Temple's bound by hand for the lowest Pᵉ level of charges −3, −1, +13 with masses 1, 1, ∞

Particles 1, 2 and 3 have charges −3, −1, +13 and masses 1, 1, ∞, and move in continuous space. With ħ = 1,
H = p₁²/2 + p₂²/2 − 39/r₁ − 13/r₂ + 3/r₁₂,
where r₁ and r₂ are measured from particle 3.
The Pᵉ sector has L = 1 and even parity. It has no s orbitals, so its continuum starts at E∞ = −190.125, the 2p energy of the pair (1, 3). Enclose its lowest level E₁ with a single exponential, relative to the binding energy B = E∞ − E₁.

Bounds are rounded outwards (lower ones down, upper ones up). Gaps and the final percentages come from the printed numbers.

The next level. Removing the positive term 3/r₁₂ lowers the first levels to −211.25 (2p2p), −199.513… (2p3p) and −195.406… (2p4p). On 2p2p and 2p3p, r₁₂ has the matrix D ≈ [0.4088, −0.1305; −0.1305, 0.9725], and by Cauchy–Schwarz 1/r₁₂ is at least the operator that is D⁻¹ on them and 0 elsewhere (Bazley's projection). Adding 3D⁻¹ to their energies gives [−203.583, 1.029; 1.029, −196.290], with eigenvalues −203.725 and −196.148. 2p4p and the higher states stay put, so, rounding down, E₂ ≥ −196.15. With no level in between, (H − E₁)(H + 196.15) ≥ 0, which is Temple's E₁ ≥ ⟨H⟩ − σ²/(−196.15 − ⟨H⟩) for a state with ⟨H⟩ < −196.15 and variance σ².

An uncorrelated function. Take φ = A exp(−19.5r₁ − 5.2r₂), with wⱼ = xⱼ + iyⱼ, A = w₁z₂ − z₁w₂ and θᵢ the angle at particle i:
Hφ/φ = −203.645 − 2.6/r₂ + 3/r₁₂.
Here ⟨1/r₂⟩ = 2.6 and ⟨1/r₁₂⟩ ≈ 2.45049, so ⟨H⟩ ≈ −203.64500 − 6.76000 + 7.35147 = −203.05353, which rounds up to −203.0535. Also ⟨1/r₁₂²⟩ ≈ 7.74688, ⟨1/r₂²⟩ = 676/75 and ⟨1/(r₂r₁₂)⟩ ≈ 8.03288. The covariances of 1/r₂ and 1/r₁₂ are
[2.2533, 1.6616; 1.6616, 1.7420].
Weighted by the coefficients in Hφ/φ, the diagonal gives 15.23 + 15.68 and the cross terms −25.92, so σ² ≈ 4.99. Subtracting 4.99/6.9035 gives −203.777 ≤ E₁ ≤ −203.0535.

A correlated function. Take φ = A exp(−19.5r₁ − 5.6r₂ + 0.15r₁₂):
Hφ/φ = −205.8275 − 1.8/r₂ + 2.4/r₁₂ + 2.925 cos θ₁ + 0.84 cos θ₂.
Here ⟨1/r₂⟩ ≈ 2.729674, ⟨1/r₁₂⟩ ≈ 2.550506, ⟨cos θ₁⟩ ≈ 0.2692826 and ⟨cos θ₂⟩ ≈ 0.9376805, so ⟨H⟩ ≈ −205.827500 − 4.913413 + 6.121214 + 0.787652 + 0.787652 = −203.044395, which rounds up to −203.0443. The covariances of 1/r₂, 1/r₁₂, cos θ₁ and cos θ₂ are
[2.494, 1.785, 0.1831, −0.1011; 1.785, 1.864, −0.02341, −0.08151; 0.1831, −0.02341, 0.1869, −0.008360; −0.1011, −0.08151, −0.008360, 0.01091].
Weighted by the coefficients in Hφ/φ, the diagonal gives 8.081 + 10.737 + 1.599 + 0.008 and the cross terms −17.743, so σ² ≈ 2.68. Subtracting 2.68/6.8943 gives −203.434 ≤ E₁ ≤ −203.0443.

For scale, a separate calculation with 91 Hylleraas terms gives −203.07805 ≤ E₁ ≤ −203.07782, whose upper end gives B ≈ 13.0. These are several choices of exp(−αr₁ − βr₂ + γr₁₂), some tuned on a coarse grid:
choice | α, β, γ | E₁ ≤ | σ² | E₁ ≥ | gap/B
hydrogenic | 19.5, 6.5, 0 | −202.309 | 22.3 | −205.93 | 0.28
tuned for ⟨H⟩ at γ = 0 | 19.5, 5.2, 0 | −203.0535 | 4.99 | −203.777 | 0.056
tuned for Temple at γ = 0 | 19.5, 5.2, 0 | −203.0535 | 4.99 | −203.777 | 0.056
tuned for ⟨H⟩ | 19.5, 5.4, 0.15 | −203.066 | 2.61 | −203.444 | 0.029
tuned for Temple | 19.5, 5.6, 0.15 | −203.0443 | 2.68 | −203.434 | 0.030
exact cusps | 19.5, 6.5, 0.75 | −202.731 | 37.8 | −208.48 | 0.44

One more term, ψ = (1 + t f) A exp(−19.5r₁ − 5.6r₂ + 0.15r₁₂), with t chosen for the lower bound:
f | t | E₁ ≤ | σ² | E₁ ≥ | gap/B
r₁₂² | −0.034 | −203.0369 | 2.62 | −203.418 | 0.029
r₁r₂ cos θ₃ | 0.096 | −203.045 | 2.483 | −203.406 | 0.028
r₂² | 0.54 | −203.042 | 2.36 | −203.385 | 0.026
The table leaves out f = r₁₂, (r₁ − r₂)², r₁r₂, r₁, r₂ and (r₁₂ − r₂), each of which removes under 3% of the lower bound's error. For f = r₂², in Lehmann's form, E₁ ≥ −196.15 + ‖(H + 196.15)ψ‖²/⟨ψ|H + 196.15|ψ⟩ ≈ −196.15 − (50.21 + 25.48t + 4.071t²)/(6.894 + 3.693t + 0.4037t²), which at t = 0.54 is at least −203.385.

Measured from −203.07782, that function's upper bound is 0.28% of B higher and its lower bound 2.4% lower, against 63% without repulsion. Bazley's small matrix itself gives E₁ ≥ −203.73, which is 5.0% lower.